A correlation in the Ising model with couplings of both signs on the square lattice with two types of bond

The infinite square lattice has sites A and B in each cell (x,y). With a bare letter meaning cell 0, the bonds of type 1 are the translates of A–A(0,1), A–B and B–B(0,1); those of type 2 are the translates of A–B(−1,0). Each site has a spin + or −, and δᵢⱼ is 1 for equal spins and 0 otherwise. The Boltzmann weight has a factor (5/3)^δᵢⱼ for each bond of type 1 and (2/3)^δᵢⱼ for each bond of type 2. Up to a shift of the energy's zero, that is H = −ΣJσᵢσⱼ with βJ₁ = 0.255 and βJ₂ = −0.203. Bound ⟨δᵢⱼ⟩ on sites A and B(0,−1), averaged over the lattice's symmetries, in any periodic Gibbs state.

Bounds are rounded outwards (lower ones down, upper ones up), and the gaps between them come from the printed numbers.

Averaging over lattice symmetries and reversing all spins keeps a state Gibbs. In a Gibbs state any finite set of free sites has Boltzmann probabilities given its boundary (the Dobrushin–Lanford–Ruelle equations), but the boundary's distribution is unknown. So any quantity's average lies between its least and greatest conditional mean, and terms that average to zero by symmetry may be added to it first. The tables give these conditional means, with one boundary state for each distinct row of means, and in each ⟨X⟩ is the wanted average.

Let site 0 = A be free, with the boundary 1 = A(0,1), 2 = A(0,−1), 3 = B, 4 = B(−1,0). Take X = (δ₁₃ + δ₂₃)/2.
boundary | odds +:− | X
++++ | 250:81 | 1
++−+ | 10:9 | 0
+−++ | 10:9 | 1/2
X is least at ++−+, so ⟨X⟩ ≥ 0. X is greatest at ++++, so ⟨X⟩ ≤ 1.

Let sites 0 = A and 1 = B be free, with the boundary 2 = A(0,1), 3 = A(0,−1), 4 = B(−1,0), 5 = B(0,1), 6 = B(0,−1), 7 = A(1,0). Take X = (δ₀₅ + δ₀₆ + δ₁₂ + δ₁₃)/4, Y = δ₀₁ and V = (δ₂₅ + δ₃₆)/2. By symmetry ⟨Y⟩ = ⟨V⟩.
boundary | odds ++:+−:−+:−− | X | Y | V | X + (3/10)(Y − V) | X + (2/5)(Y − V)
++++++ | 2500:810:810:729 | 0.6826 | 0.6659 | 1 | 0.582 | 0.549
+++++− | 1250:180:405:162 | 0.7724 | 0.7071 | 1 | 0.685 | 0.655
++++−+ | 500:450:162:405 | 0.468 | 0.597 | 1/2 | 0.497 | 0.507
++++−− | 250:100:81:90 | 0.5677 | 340/521 | 1/2 | 0.613 | 0.629
+++−−+ | 500:1250:162:1125 | 0.3209 | 0.5351 | 0 | 0.481 | 0.535
+++−−− | 2250:2500:729:2250 | 0.385 | 0.582 | 0 | 0.560 | 0.618
++−++− | 625:90:90:36 | 715/841 | 661/841 | 1 | 0.786 | 643/841
++−+−+ | 250:225:36:90 | 0.488 | 340/601 | 1/2 | 0.508 | 0.514
++−+−− | 125:50:18:20 | 499/852 | 145/213 | 1/2 | 0.640 | 0.658
++−−−+ | 250:625:36:250 | 286/1161 | 500/1161 | 0 | 436/1161 | 0.419
+−++−+ | 20:18:18:45 | 1/2 | 65/101 | 1 | 0.393 | 0.357
+−++−− | 10:4:9:10 | 1/2 | 20/33 | 1 | 0.382 | 0.342
+−+−++ | 20:18:18:45 | 1/2 | 65/101 | 0 | 0.693 | 0.757
+−+−+− | 10:4:9:10 | 1/2 | 20/33 | 0 | 0.682 | 0.742
X + (3/10)(Y − V) is least at ++−−−+, so ⟨X⟩ ≥ 436/1161. X + (2/5)(Y − V) is greatest at ++−++−, so ⟨X⟩ ≤ 643/841.

Using every such identity gives a linear program for the boundary states' probabilities. Each row below adds one set of free sites, which replaces any that it contains. Gaps are relative to |⟨δᵢⱼ⟩ − 1/2|, the distance from random states, which is 0.070 at the Monte Carlo estimate ⟨δᵢⱼ⟩ ≈ 0.570.
region added | unknowns | ⟨δᵢⱼ⟩ ≥ | ⟨δᵢⱼ⟩ ≤ | gap | time
each single site | 6 | 0.000 | 1.000 | 1429% | <0.01 s
B(−1,0), A | 14 | 0.000 | 1.000 | 1429% | <0.01 s
A, B | 28 | 0.404 | 0.733 | 470% | <0.01 s
A, A(0,1) | 48 | 0.413 | 0.724 | 444% | 0.02 s
A, B, A(0,1) | 78 | 0.505 | 0.650 | 207% | 0.03 s
B(−1,0), A, A(0,1) | 128 | 0.510 | 0.644 | 191% | 0.06 s
A, B, A(0,1), B(0,1) | 108 | 0.511 | 0.644 | 190% | 0.04 s
A, B(−1,1), A(0,1), B(0,1), A(0,2) | 116 | 0.513 | 0.644 | 187% | 0.05 s
A, B, B(−1,1), A(0,1), B(0,1), A(0,2) | 256 | 0.545 | 0.605 | 86% | 0.3 s
A, B, A(0,1), B(0,1), A(1,1), A(0,2), B(0,2) | 272 | 0.546 | 0.605 | 84% | 0.5 s

In row 9, the range is [0.493, 0.679] from one region and its own symmetries alone, the same with identities between single sites and [0.543, 0.605] with those between pairs. With the weight (5/3)^(δᵢⱼ) changed to w^(δᵢⱼ), row 9 gives [0.505, 0.513] at w = 6/5, [0.514, 0.531] at w = 4/3, [0.627, 0.821] at w = 5/2 and [0.695, 0.962] at w = 4.